Is there a complete gap above band 2 of a square lattice with plane group p4gm?

An atom in the infinite continuum has H = −∇² + V with

V = 8 cos x cos y + 2 (sin 2x sin y − sin x sin 2y) + 3 cos 2x cos 2y.

Lengths are in units of a/2π and energies of (2πħ/a)²/2m, for a square of side a. Reciprocal vectors G = (h, j) have integer entries, and |G|² = h² + j². Bound Δ = min E₃(k) − max E₂(k), over the whole Brillouin zone of the primitive cell.

Bounds are rounded outwards (lower ones down, upper ones up), and squared distances are rounded up. Percentages and bounds on Δ come from the printed numbers, unless marked “before rounding” or “by slope”.

Term by term V ≥ −(8×1 + 2×2 + 3×1) = −15, and subdividing the cell proves V ≥ v = −7.19. Treated as separate oscillators (uncertified), the wells give no gap above band 2, to the digits shown.

well at (in units of π) | per primitive cell | V | curvatures κ | quanta √(2κ) | lowest level
(0.80, 0.20) | 4 | −7.19 | 3.56, 16.3 | 2.67, 5.71 | −3.00

Symmetry and time reversal leave 1/8 of the zone, a triangle with corners Γ = (0, 0), X = (1/2, 0) and M = (1/2, 1/2), where |k|² ≤ 1/2. Plane waves up to a cutoff give upper bounds. On the rest H(k) ≥ d(G) = (|G| − |k|max)² − 7.19. If every d exceeds −2.3, subtracting Σ V|G⟩⟨G|V/(d + 2.3) over them (Schur) gives a lower matrix, whose levels below −2.3 are lower bounds at every k. Where a coarse search puts the edges, the two matrices give:

G² up to | waves | least d | E₂ at Γ | E₃ at M
2 | 9 | (√4 − 0.707)² − 7.19 ≈ −5.5 | ≤ −2.85, no lower bound | ≤ 0.52, no lower bound
5 | 21 | (√8 − 0.707)² − 7.19 ≈ −2.7 | ≤ −3.57, no lower bound | ≤ −1.88, no lower bound
13 | 45 | (√16 − 0.707)² − 7.19 ≈ 3.7 | [−3.866, −3.823] | [−2.50, −2.36]
29 | 97 | (√32 − 0.707)² − 7.19 ≈ 17.3 | [−3.83938, −3.83869] | [−2.4219, −2.4198]
53 | 177 | (√58 − 0.707)² − 7.19 ≈ 40.5 | [−3.83912, −3.83911] | [−2.42073, −2.42071]

With 177 waves, the symmetry points and corners show that Δ ≤ −2.42 + 3.84 = 1.42:

k | levels for V = 0 | lower bands, roughly | E₂ | E₃
Γ | 0, 1 (×4) | −3.9 | [−3.84, −3.83] | [−2.42, −2.41]
X | 1/4 (×2), 5/4 (×4) | −3.9 | [−3.86, −3.85] | [−2.42, −2.41]
M | 1/2 (×4) | −3.9 | [−3.86, −3.85] | [−2.43, −2.42]

In between, use that H(k) − |k|² is affine in k. Cut the domain into six cells and freeze the two lowest states of each centre. Their top Ritz value is at least E₂ and convex in k, so the corners prove E₂ ≤ −3.81:

corners | top Ritz value there
Γ, (1/4, 0), (1/8, 1/8) | −3.82, −3.82, −3.83
(1/8, 1/8), (1/4, 0), (1/4, 1/4) | −3.83, −3.82, −3.82
(1/4, 0), (3/8, 1/8), (1/4, 1/4) | −3.82, −3.84, −3.82
(1/4, 0), X, (3/8, 1/8) | −3.82, −3.83, −3.84
(1/4, 1/4), X, (1/2, 1/4) | −3.81, −3.82, −3.84
(1/4, 1/4), (1/2, 1/4), M | −3.81, −3.84, −3.81

For E₃, cut the domain afresh, and in each cell add to the lower matrix a large multiple of the projector on the centre's two lowest states. That has rank two, so the least eigenvalue μ is still at most E₃. For any point c, μ − |k − c|² is concave in k, so its least value at the corners bounds the whole cell. With rounded entries this gives E₃ ≥ −2.49:

corners | μ there | c | squared distance to c | least difference
Γ, (1/4, 0), (1/4, 1/4) | −2.45, −2.44, −2.45 | (0.12, 0.12) | 0.03, 0.04, 0.04 | −2.49
(1/4, 0), (3/8, 1/8), (1/4, 1/4) | −2.44, −2.43, −2.44 | (0.25, 0.12) | 0.02, 0.02, 0.02 | −2.46
(1/4, 0), X, (3/8, 1/8) | −2.44, −2.44, −2.43 | (0.38, 0) | 0.02, 0.02, 0.02 | −2.46
(1/4, 1/4), X, (1/2, 1/4) | −2.45, −2.45, −2.44 | (0.38, 0.12) | 0.04, 0.03, 0.04 | −2.49
(1/4, 1/4), (1/2, 1/4), (3/8, 3/8) | −2.44, −2.44, −2.43 | (0.38, 0.25) | 0.02, 0.02, 0.02 | −2.46
(3/8, 3/8), (1/2, 1/4), M | −2.43, −2.44, −2.44 | (0.5, 0.38) | 0.02, 0.02, 0.02 | −2.46

Conversely, E₂ ≥ −3.83912 at Γ and E₃ ≤ −2.42071 at M, so Δ ≤ 1.41841. The slack is the distance to that, as a share of its size. Now bisect the worst cell repeatedly, each half keeping its parent's bound if that is better. Here the corner values and distances aren't rounded. For comparison, the last column uses only that √(E + 7.19) has slope at most 1 in k, with at least as many cells.

cells | max E₂ ≤ | min E₃ ≥ | Δ ≥ | slack | time | Δ ≥, by slope
1 + 1 | −3.69 | −2.66 | 1.03 | 27% | 30 ms | −1.57
6 + 6 | −3.811 | −2.480 | 1.331 | 6.2% | 0.2 s | −0.07
24 + 24 | −3.836 | −2.435 | 1.401 | 1.2% | 0.9 s | 0.68
100 + 100 | −3.8391 | −2.4234 | 1.4157 | 0.19% | 3.6 s | 1.05
100 + 400 | −3.83911 | −2.42090 | 1.41821 | 0.014% | 12 s | 1.24

So 1.41821 ≤ Δ ≤ 1.41841, and the gap is complete. Before rounding, the cutoff's uncertainty in the two levels behind the upper bound makes up 6.2% of this interval. Discarding the cells whose bounds rule them out puts the maximum within 0.0083 of Γ, up to symmetry.

The same proof at other depths gives:

V scaled by | max E₂ | min E₃ | Δ
0.25 | [−0.09, −0.08] | [0.59, 0.60] | [0.67, 0.69]
0.5 | [−1.28, −1.27] | [−0.08, −0.07] | [1.19, 1.21]
0.75 | [−2.54, −2.53] | [−1.17, −1.16] | [1.36, 1.38]
1 | [−3.83912, −3.83911] | [−2.42090, −2.42071] | [1.41821, 1.41841]